Barta's bound for the XXZ model on an 8-site fragment of the triangular lattice

For 8 spins 1/2, H = Σ (SᵢˣSⱼˣ + SᵢʸSⱼʸ + 2 SᵢᶻSⱼᶻ) over 8 bonds: 1–2, 1–4, 2–5, 3–4, 4–7, 5–6, 5–8, 7–8. Bound the lowest energy E with total Sᶻ = 0, and the step from E to the lowest energy with Sᶻ = 1.

Bounds are rounded outwards (lower ones down, upper ones up) unless marked “about”, and the stars' minima are rounded down. Errors and the step's range come from the printed bounds.

Rotating the sublattice {1,3,5,7} by π about z (Marshall) makes every exchange element −1/2, so E ≥ min Hψ/ψ for any ψ > 0 on the 70 configurations with 4 spins down. If a counts antiparallel bonds, ψ = 1 has Hψ/ψ = 4 − 1.5a. As a is at most 8 and averages 8×2×4×4/(8×7) = 32/7, −8 ≤ E ≤ −2.857.

Take ψ = tᵃ with t = 1.62. Exchanging an antiparallel bond's spins adds −½t^(the change in a) to the diagonal energy. The worst configuration at each a:
a | configurations | down spins of the worst | Hψ/ψ
8 | 2 | {1,3,5,7} | −4 − ½(4t⁻² + 4t⁻³) ≥ −5.233
6 | 14 | {2,3,5,7} | −2 − ½(t² + 2 + 2t⁻¹ + t⁻²) ≥ −5.121
5 | 24 | {1,3,4,5} | −1 − ½(t³ + 1 + t⁻¹ + t⁻² + t⁻³) ≥ −4.243
4 | 16 | {1,4,6,7} | −½(4t²) ≥ −5.249
3 | 8 | {1,3,4,6} | 1 − ½(t³ + 2t²) ≥ −3.751
2 | 6 | {1,2,3,4} | 2 − ½(2t³) ≥ −2.252
So E ≥ −5.249. Raising t worsens the row a = 4, and lowering it a = 8. Numerically, those values of a hold 1.2% and 63% of the true state's weight.

For comparison, a star of d bonds with Sᶻ = m has its lowest level at −Δ/4 − ½√((d+1)²/4 + (Δ² − 1)m²) if |m| ≤ (d − 1)/2, where Δ = 2 is the zz coupling. Its polarized states, at Δd/4, lie higher. H is the sum of the stars of 1, 2 and 3 bonds around {1,3,5,7}, with the minima −0.5 − 2/4, −0.5 − ½√(1.5² + 3×0.5²) and −0.5 − ½√(2² + 3×1²), so E ≥ −1 − 2×1.367 − 1.823 = −5.557.

The eigenvector certifies −4.88172 ≤ E ≤ −4.88171. Barta's and Rayleigh's bounds, each optimized, with parameters counted after symmetry and errors relative to that upper end:
  tᵃ (1 parameter): −5.237 (7.3%) and −4.735 (3.0%)
  a factor per bond (3 parameters): −5.099 (4.5%) and −4.793 (1.8%)
  + pairs at distance 2 (6 parameters): −5.037 (3.2%) and −4.846 (0.73%)
  + all pairs (8 parameters): −4.927 (0.93%) and −4.863 (0.38%)
Rayleigh's best t is about 2.041, and at its unrounded value Barta's bound is about −8.3.

With 3 spins down, such functions give [−4.166, −4.14113]. So by them alone the step lies between −4.166 + 4.863 = 0.697 and −4.14113 + 4.927 = 0.78587. That sector's eigenvector certifies [−4.14134, −4.14133], and the two eigenvectors narrow the difference to [0.74037, 0.74039].